Temple and Lehmann bounds for an algebraic well in the s wave

In the continuum in three dimensions, H = −∇² + V(r) (ħ = 1, mass ½), with V(r) = −100/(1 + r)⁴. Bound the lowest level E with ℓ = 0, using N-term polynomials in r times r e^(−3.5r) or in r² times r e^(−5r²) as reduced radial functions. Errors are relative to the binding energy.

Bounds are rounded outwards (lower ones down, upper ones up), and Temple's parameter ρ is rounded down. Errors and the gap come from the printed numbers.

Temple's bound, E ≥ ⟨H⟩ − σ²/(ρ − ⟨H⟩) with σ² = ⟨H²⟩ − ⟨H⟩², follows from (H − E)(H − ρ) ≥ 0. It needs a ρ above ⟨H⟩ and no higher than the rest of this sector's spectrum. Interval arithmetic shows V ≥ −10.6/r. That Coulomb potential, a constant plus −b/r with b = 10.6, adds −b²/(2n + 2)² to that constant for n nodes. It therefore has its second level at −(10.6/4)² ≈ −7.02, so take ρ = −7.1. For reference, node counting gives −19.052233 < E < −19.052232. The tables give the N-term Ritz upper bound, that state's variance and Temple bound, and Lehmann's lower bound. Brackets give errors from the middle of the node count's interval.

For u = r e^(−3.5r), Hu/u = 7/r − 12.25 − 100/(1 + r)⁴. ⟨1/r⟩ = 7/2 = 3.5 and ⟨1/(1 + r)⁴⟩ ≈ 0.305721, so ⟨H⟩ ≈ −18.3221. The square is 49/r² − 171.5/r + 150.0625 − 1400/(r(1 + r)⁴) + 2450/(1 + r)⁴ + 10000/(1 + r)⁸, so ⟨H²⟩ ≈ 1200.50 − 600.25 + 150.06 − 2166.39 + 749.02 + 1240.51 ≈ 573.45 and σ² ≈ 237.8. Temple subtracts 237.8/11.22 ≈ 21.19.
With u normalized and ru added, the matrices of 1, H and H² are S ≈ [[1, 0.428571], [0.428571, 0.244898]], H ≈ [[−18.3221, −7.52245], [−7.52245, −2.82986]] and G ≈ [[573.448, 69.691], [69.691, 81.3774]]. From the unrounded entries, Ritz's equation is λ² + 14.1950λ − 77.3941 ≈ 0. Lehmann's bound, the best Temple bound in the span, is the root below ρ of det(G − ρH − λ(H − ρS)), here λ² − 131.111λ − 3439.61 ≈ 0.
N | Ritz | its σ² | its Temple bound | Lehmann
1 | −18.32 (3.8%) | 238 | −39.6 (108%) | −39.6 (108%)
2 | −18.40 (3.4%) | 324 | −47.1 (147%) | −22.5 (18%)
3 | −18.75 (1.6%) | 129 | −29.9 (57%) | −20.7 (8.6%)
4 | −18.977 (0.39%) | 28.9 | −21.5 (13%) | −19.41 (1.9%)
6 | −19.0509 (0.0070%) | 0.177 | −19.066 (0.072%) | −19.066 (0.072%)
8 | −19.05201 (0.0012%) | 0.618 | −19.104 (0.27%) | −19.0616 (0.049%)
At N = 8 (1.5 s), the Ritz state's innermost 1% of probability carries 92% of σ², and its outermost 1% carries under 1%. The node count's ρ = −2 would take Lehmann's bound to −19.0580 (0.030%).

For u = r e^(−5r²), Hu/u = 30 − 100r² − 100/(1 + r)⁴. ⟨r²⟩ = 3/20 = 0.15 and ⟨1/(1 + r)⁴⟩ ≈ 0.331705, so ⟨H⟩ ≈ −18.1705. The square is 900 − 6000r² + 10000r⁴ − 6000/(1 + r)⁴ + 20000r²/(1 + r)⁴ + 10000/(1 + r)⁸, so ⟨H²⟩ ≈ 900.00 − 900.00 + 375.00 − 1990.23 + 703.45 + 1305.26 ≈ 393.48 and σ² ≈ 63.31. Temple subtracts 63.31/11.07 ≈ 5.719.
Adding r²u gives S ≈ [[1, 0.15], [0.15, 0.0375]], H ≈ [[−18.1705, −2.76725], [−2.76725, −0.265758]] and G ≈ [[393.48, 61.3331], [61.3331, 14.0679]]. From the unrounded entries, Ritz's equation is λ² + 7.79843λ − 188.582 ≈ 0. Lehmann's is λ² + 2.47961λ − 511.115 ≈ 0.
N | Ritz | its σ² | its Temple bound | Lehmann
1 | −18.17 (4.6%) | 63.3 | −23.9 (25%) | −23.9 (25%)
2 | −18.17 (4.6%) | 63.6 | −24.0 (26%) | −23.9 (25%)
3 | −18.92 (0.69%) | 21.4 | −20.8 (9.2%) | −20.7 (8.6%)
4 | −18.92 (0.69%) | 19.8 | −20.6 (8.1%) | −20.5 (7.6%)
6 | −19.020 (0.17%) | 8.52 | −19.74 (3.6%) | −19.68 (3.3%)
8 | −19.040 (0.064%) | 4.47 | −19.42 (1.9%) | −19.39 (1.8%)
At N = 8 (1.3 s), the Ritz state's innermost 1% of probability carries 39% of σ², and its outermost 1% carries 5%.

With ρ = −7.1, the tables give at best −19.0616 ≤ E ≤ −19.05201, a gap of 0.050%.